Rydberg blockade on a 17-site patch of the honeycomb lattice, at detuning Δ = 0

17 atoms sit on a triangular grid of spacing 1 (dots are empty):
 .   .   1   .
   2   3   .   4
 5   .   6   7
   8   9   .  10
11   .  12  13
  14  15   .  16
 .   .  17   .
A radius of 1.9 blockades 50 pairs. No such pair may be doubly excited. In units of half the Rabi frequency, H = −Σ σˣᵢ − Δk on the allowed configurations, where k counts excited atoms and Δ = 0. Bound the lowest energy E₀.

Bounds, including those on Hψ/ψ, ⟨k⟩ and the cliques' levels, are rounded outwards (lower ones down, upper ones up). Widths come from the printed bounds.

Keeping the blockade only inside the cliques {1,2,3,6}, {4,7,10}, {5,8,9,11}, {12,14,15,17}, {13,16} enlarges the space, which can only lower the energy. Each clique is then a superatom whose drive grows as √size, with lowest level −√4 = −2, −√3 > −1.733 and −√2 > −1.415, so E₀ ≥ −3×2 − 1.733 − 1.415 = −9.148.

Off-diagonal elements are ≤ 0, so E₀ ≥ min Hψ/ψ for any ψ > 0 (Barta). The N(k) configurations with k excitations leave at most F(k) atoms free to be excited. Take ψ = 0.54ᵏ. Then Hψ/ψ (last column) is lowest for an excited set that leaves the most free:
k | N | such a set | its free atoms | F | −k/0.54 − 0.54F ≥
0 | 1 | {} | {1…17} | 17 | −9.18
1 | 17 | {1} | {5,7…17} | 12 | −8.34
2 | 86 | {1,5} | {7,10,12…17} | 8 | −8.03
3 | 153 | {1,5,7} | {12,14,15,16,17} | 5 | −8.26
4 | 84 | {1,5,7,16} | {14,15} | 2 | −8.49
5 | 8 | {1,5,7,14,16} | {} | 0 | −9.26
So this ψ gives E₀ ≥ −9.26. From above, ψ = 0.45ᵏ weights the rows by N×0.2025ᵏ ≈ 1, 3.44, 3.53, 1.27, 0.141, 0.00272. The unrounded weights give ⟨k⟩ ≥ 1.5863, so E₀ ≤ −(2/0.45)⟨k⟩ ≤ −7.05.

Now let ψ be any function of k. Barta gives E₀ ≥ −8.28 if every ratio r(k) = ψ(k+1)/ψ(k) has F(k)r(k) ≤ 8.28 − k/r(k−1). Rounding each down:
  r(0) = 8.28/17 → 0.487
  r(1) = (8.28 − 1/0.487)/12 → 0.518
  r(2) = (8.28 − 2/0.518)/8 → 0.552
  r(3) = (8.28 − 3/0.552)/5 → 0.569
  r(4) = (8.28 − 4/0.569)/2 → 0.625
and finally 8.28 − 5/0.625 ≈ 0.28 ≥ 0. This is a tridiagonal eigenproblem with squared off-diagonals (k+1)F(k) = 17, 24, 24, 20, 10. Rayleigh's upper bound replaces F(k) by its mean (k+1)N(k+1)/N(k), giving 17, 2²×86/17 ≈ 20.2, 3²×153/86 ≈ 16.0, 4²×84/153 ≈ 8.78, 5²×8/84 ≈ 2.38.

Or each excited atom brings its own factor:
atoms | neighbours | factor | true occupation ≈
1, 17 | 1: {2,3,4,6} | 0.55 | 0.15
4, 16 | 4: {1,6,7,10} | 0.65 | 0.17
2, 14 | 2: {1,3,5,6,8} | 0.55 | 0.11
5, 11 | 5: {2,3,8,9,11} | 0.51 | 0.12
3, 15 | 3: {1,2,5,6,7,9} | 0.54 | 0.09
7, 13 | 7: {3,4,6,9,10,13} | 0.62 | 0.11
10 | 10: {4,6,7,12,13,16} | 0.32 | 0.07
8 | 8: {2,5,6,9,11,12,14} | 0.51 | 0.08
6, 12 | 6: {1,2,3,4,7,8,9,10,12} | 0.3 | 0.03
9 | 9: {3,5,6,7,8,11,12,13,15} | 0.48 | 0.05
Of the 349 configurations, none is worse than the first of these three:
  {2,9,10,14} excited, none free: −2/0.55 − 1/0.48 − 1/0.32 ≥ −8.845
  {1,9,10,14} excited, none free: −2/0.55 − 1/0.48 − 1/0.32 ≥ −8.845
  {1,9,10,17} excited, none free: −2/0.55 − 1/0.48 − 1/0.32 ≥ −8.845
So E₀ ≥ −8.845, against −9.26 with one factor.

Barta's and Rayleigh's bounds, each optimized separately, with parameters counted after symmetry and widths relative to the 7.2133 that driving provably gains:
  ψ(k), from the two tridiagonal eigenvalues (5 parameters): [−8.2720, −7.0857], 16%
  a factor per excited atom (10 parameters): [−8.7651, −7.1648], 22%
  × a function of k (14 parameters): [−7.8880, −7.1817], 9.8%
  × a factor per free atom (24 parameters): [−7.3556, −7.2111], 2.0%
  × pair factors at distance 2 in the blockade graph (52 parameters, 0.1 s): [−7.2817, −7.2119], 0.97%
  eigenvector (all 349 configurations): [−7.2134, −7.2133]

Elsewhere ψ(k) gives [−3.43, −3.23] at Δ = −4, [−14.21, −11.98] at Δ = 2 and [−100.50, −100.11] at Δ = 20. For large Δ the ends approach −5Δ − 10/Δ and −5Δ − 2.38/Δ.